Classical Heisenberg spins on the stacked kagome lattice, with J₁ and J₁′

The infinite stacked kagome lattice consists of the integer points (x, y, z) with x and y not both even, with metric R² = x² + xy + y² + z². Each site has a classical unit vector S in three dimensions, and H = Σ J Sᵢ·Sⱼ, counting each pair once, with couplings labelled by symmetry class.

class | R² | example | pairs per site
1 | 1 | (1,0,0) to (0,1,0), Δz = 0 | 2
1′ | 1 | (1,0,0) to (1,0,1), Δz = ±1 | 1

Bound the ground-state energy per site, E₀, for (J₁, J₁′) = (1, −1), (4, 3), (5, −3) and (2, 1).

The Luttinger–Tisza method relaxes |S| = 1 on every site to ⟨|S|²⟩ = 1 on average. The energy is then a quadratic form in Fourier modes, so E₀ ≥ min λ(k), where λ is the lowest eigenvalue of Λ = ½ Σ J e^(ik·r), summed over the separations r from one sublattice to another. Here k·r = ux + vy + wz, and the sublattices are those of (0,1,0), (1,0,0) and (1,1,0). The nonzero upper entries are
Λ₁₁ = Λ₂₂ = Λ₃₃ = J₁′ cos w
Λ₁₂ = J₁ cos(u−v)
Λ₁₃ = J₁ cos u
Λ₂₃ = J₁ cos v

Symmetric points of the zone, with some exact eigenvalues, are:
k₁ = (0°, 0°, 0°): J₁′ − J₁ (×2), 2J₁ + J₁′
k₂ = (90°, 0°, 0°): J₁′ − J₁, J₁′, J₁ + J₁′
k₃ = (60°, −60°, 0°): J₁′ − J₁, (J₁ + 2J₁′)/2 (×2)
k₄ = (0°, 0°, 180°): −J₁ − J₁′ (×2), 2J₁ − J₁′
k₅ = (90°, 0°, 180°): −J₁ − J₁′, −J₁′, J₁ − J₁′
k₆ = (120°, 60°, 180°): −J₁ − J₁′, (J₁ − 2J₁′)/2 (×2)

For (1, −1), in terms of each class's mean C = ⟨Sᵢ·Sⱼ⟩, the energy per site is E = 2C₁ − C₁′ ≥ −3. A squared sum of the spins a, b, c, … of a cluster is never negative, and averaging it over the cluster's symmetry images constrains these means. Brackets give the classes of its pairs.
On the equilateral triangle a (1,0,0), b (0,1,0), c (1,1,0) [all pairs in class 1], ⟨|a + b + c|²⟩ = 3 + 6C₁, so L₁ = 1 + 2C₁ ≥ 0. So E + 2 = L₁ + (1 − C₁′) ≥ 0.
In floating point, λ = −2, −2, −2, 0, 0, 0 at the symmetric points. The least found is −2, at k₁, k₂ and k₃.
Coplanar spins at azimuth k·r + φ on the site at r (one φ for each sublattice), with k = (60°, −60°, 0°), φ = (0°, 0°, 180°), all at polar angle 90° (as whenever none is given), have C = (−1/2, 1) and E = −2. So E₀ = −2. Relative to the size of the upper bound, the gaps were 50% (bonds) and 0 (squares). The lower bound used only ⟨|S|²⟩ = 1, so it holds for every mode. The uniform mode has eigenvalue 1, so at magnetization M, E ≥ −2 + 3M², and a field h ≥ 6, which adds −hM, saturates the spins.

For (4, 3), E = 8C₁ + 3C₁′ ≥ −11. Better, E + 7 = 4L₁ + 3(1 + C₁′) ≥ 0.
Here λ = −1, −1, −1, −7, −7, −7 at the symmetric points. The least found is −7, at k₄, k₅ and k₆.
Coplanar spins with k = (60°, −60°, 180°), φ = (0°, 0°, 180°) have C = (−1/2, −1) and E = −7. So E₀ = −7. The gaps were 57% (bonds) and 0 (squares).

For (5, −3), E = 10C₁ − 3C₁′ ≥ −13. Better, E + 8 = 5L₁ + 3(1 − C₁′) ≥ 0.
Here λ = −8, −8, −8, −2, −2, −2 at the symmetric points. The least found is −8, at k₁, k₂ and k₃.
Coplanar spins with k = (120°, 60°, 0°), φ = (0°, 180°, 0°) have C = (−1/2, 1) and E = −8. So E₀ = −8. The gaps were 63% (bonds) and 0 (squares).

For (2, 1), E = 4C₁ + C₁′ ≥ −5. Better, E + 3 = 2L₁ + (1 + C₁′) ≥ 0.
Here λ = −1, −1, −1, −3, −3, −3 at the symmetric points. The least found is −3, at k₄, k₅ and k₆.
Coplanar spins with k = (60°, −60°, 180°), φ = (0°, 0°, 180°) have C = (−1/2, −1) and E = −3. So E₀ = −3. The gaps were 67% (bonds) and 0 (squares).